An angle-dependent inverse-square term in two dimensions

(a) In polar coordinates in two dimensions, let K = −∇² − 1/r + V(θ)/r² with V = 2 + cos 2θ (ħ²/2m = 1). Decide whether K is bounded below, and if so enclose its lowest energy E₀.
(b) As in (a), with V = 2 + 2 cos 2θ.
(c) As in (a), with V = 7 + 9 cos 2θ.

Bounds are rounded outwards (lower ones down, upper ones up). Gaps and percentages come from the rounded numbers as printed.

(a) Let Λ be the lowest level of the angular operator H = −d²/dθ² + V. The radial problem has Λ/r², so by Hardy's inequality K is bounded below if Λ > 0, and not if Λ < 0. The ground state of H has no node, so work among states even in θ. With c = cos θ ∈ [−1, 1], V = 2c² + 1.

For real W(θ), integrating ‖ψ′ + Wψ‖² by parts gives H = A†A + U, with A = d/dθ + W and U = V + W′ − W². As A†A ≥ 0, Λ ≥ inf U, and a number lies under U if the difference can be written with no negative term. With W = ac sin θ, U = a²c⁴ + (−a² + 2a + 2)c² + 1 − a, and inf U is largest near a = −0.862. For W = −(4c/5) sin θ,
  W′ = 4/5 − 8c²/5 and W² = 16c²/25 − 16c⁴/25
  U = 16c⁴/25 − 6c²/25 + 9/5
  U − 71/40 = 16c⁴/25 − 6c²/25 + 1/40 = (16/25)(c² − 3/16)² + 1/400 ≥ 0
so Λ ≥ 71/40 = 1.775.

Take ψ = 1 − 2c²/5, so that ψ′ = (4c/5) sin θ. Averaging over the normalized measure, ⟨cⁿ⁺²⟩/⟨cⁿ⟩ = (n + 1)/(n + 2) and odd moments vanish, so ⟨c²⟩ = 1/2, ⟨c⁴⟩ = 3/8 and ⟨c⁶⟩ = 5/16. Then
  norm = ⟨4c⁴/25 − 4c²/5 + 1⟩ = 3/50 − 2/5 + 1 = 33/50
  kinetic = ⟨−16c⁴/25 + 16c²/25⟩ = −6/25 + 8/25 = 2/25
  potential = ⟨8c⁶/25 − 36c⁴/25 + 6c²/5 + 1⟩ = 1/10 − 27/50 + 3/5 + 1 = 29/25
and Λ ≤ (2/25 + 29/25)/(33/50) = 62/33 < 1.878788.

So K is bounded below. Its Friedrichs extension has E₀ = −1/(1 + 2√Λ)², which increases with Λ: E₀ ≥ −1/(1 + 2√(71/40))² > −0.074465 and E₀ ≤ −1/(1 + 2√(62/33))² < −0.071439.

So −0.074465 ≤ E₀ ≤ −0.071439, a gap of 4.2% of the binding energy. Numerically (uncertified) E₀ ≈ −0.0714547. On the same scale the lower bound misses it by 4.2%, and the upper by 0.022%.

(b) With c = cos θ ∈ [−1, 1], V = 4c².

With W = (bc³ + ac) sin θ, U = b²c⁸ + (2ab − b²)c⁶ + (a² − 2ab + 4b)c⁴ + (−a² + 2a − 3b + 4)c² − a, and inf U is largest near a = −1.49 and b = −0.563. For W = (−c³/2 − 3c/2) sin θ,
  W′ = −2c⁴ − 3c²/2 + 3/2 and W² = −c⁸/4 − 5c⁶/4 − 3c⁴/4 + 9c²/4
  U = c⁸/4 + 5c⁶/4 − 5c⁴/4 + c²/4 + 3/2
  U − 59/40 = c⁸/4 + 5c⁶/4 − 5c⁴/4 + c²/4 + 1/40 = (c² − 1/2)²(c⁴/4 + 3c²/2 + 1/12) + (5/48)(c² − 1/5)² ≥ 0
so Λ ≥ 59/40 = 1.475.

Take ψ = 1 − 3c²/5, so that ψ′ = (6c/5) sin θ. Averaging over the normalized measure, ⟨cⁿ⁺²⟩/⟨cⁿ⟩ = (n + 1)/(n + 2) and odd moments vanish, so ⟨c²⟩ = 1/2, ⟨c⁴⟩ = 3/8 and ⟨c⁶⟩ = 5/16. Then
  norm = ⟨9c⁴/25 − 6c²/5 + 1⟩ = 27/200 − 3/5 + 1 = 107/200
  kinetic = ⟨−36c⁴/25 + 36c²/25⟩ = −27/50 + 18/25 = 9/50
  potential = ⟨36c⁶/25 − 24c⁴/5 + 4c²⟩ = 9/20 − 9/5 + 2 = 13/20
and Λ ≤ (9/50 + 13/20)/(107/200) = 166/107 < 1.55141.

So K is bounded below. Its Friedrichs extension has E₀ = −1/(1 + 2√Λ)², which increases with Λ: E₀ ≥ −1/(1 + 2√(59/40))² > −0.08505 and E₀ ≤ −1/(1 + 2√(166/107))² < −0.08204.

So −0.08505 ≤ E₀ ≤ −0.08204, a gap of 3.7% of the binding energy. Numerically (uncertified) E₀ ≈ −0.082297. On the same scale the lower bound misses it by 3.3%, and the upper by 0.31%.

(c) With c = cos θ ∈ [−1, 1], V = 18c² − 2.

With W = (bc³ + ac) sin θ, U = b²c⁸ + (2ab − b²)c⁶ + (a² − 2ab + 4b)c⁴ + (−a² + 2a − 3b + 18)c² − a − 2, and inf U is largest near a = −3.86 and b = −1.90. For W = (−2c³ − 23c/6) sin θ,
  W′ = −8c⁴ − 5c²/3 + 23/6 and W² = −4c⁸ − 34c⁶/3 + 23c⁴/36 + 529c²/36
  U = 4c⁸ + 34c⁶/3 − 311c⁴/36 + 59c²/36 + 11/6
  U − 11/6 = 4c⁸ + 34c⁶/3 − 311c⁴/36 + 59c²/36 = c²(c² − 1/3)²(4c² + 14) + c⁴/4 + c²/12 ≥ 0
so Λ ≥ 11/6 > 1.83333.

Take ψ = 1 − 7c²/4 + 4c⁴/5, so that ψ′ = (7c/2 − 16c³/5) sin θ. Averaging over the normalized measure, ⟨cⁿ⁺²⟩/⟨cⁿ⟩ = (n + 1)/(n + 2) and odd moments vanish, so ⟨c²⟩ = 1/2, ⟨c⁴⟩ = 3/8, ⟨c⁶⟩ = 5/16, ⟨c⁸⟩ = 35/128 and ⟨c¹⁰⟩ = 63/256. Then
  norm = ⟨16c⁸/25 − 14c⁶/5 + 373c⁴/80 − 7c²/2 + 1⟩ = 7/40 − 7/8 + 1119/640 − 7/4 + 1 = 191/640
  kinetic = ⟨−256c⁸/25 + 816c⁶/25 − 693c⁴/20 + 49c²/4⟩ = −14/5 + 51/5 − 2079/160 + 49/8 = 17/32
  potential = ⟨288c¹⁰/25 − 1292c⁸/25 + 3581c⁶/40 − 2893c⁴/40 + 25c² − 2⟩ = 567/200 − 2261/160 + 3581/128 − 8679/320 + 25/2 − 2 = 187/3200
and Λ ≤ (17/32 + 187/3200)/(191/640) = 1887/955 < 1.97592.

So K is bounded below. Its Friedrichs extension has E₀ = −1/(1 + 2√Λ)², which increases with Λ: E₀ ≥ −1/(1 + 2√(11/6))² = −1/(1 + √66/3)² > −0.07274 and E₀ ≤ −1/(1 + 2√(1887/955))² < −0.06884.

So −0.07274 ≤ E₀ ≤ −0.06884, a gap of 5.6% of the binding energy. Numerically (uncertified) E₀ ≈ −0.069070. On the same scale the lower bound misses it by 5.3%, and the upper by 0.33%.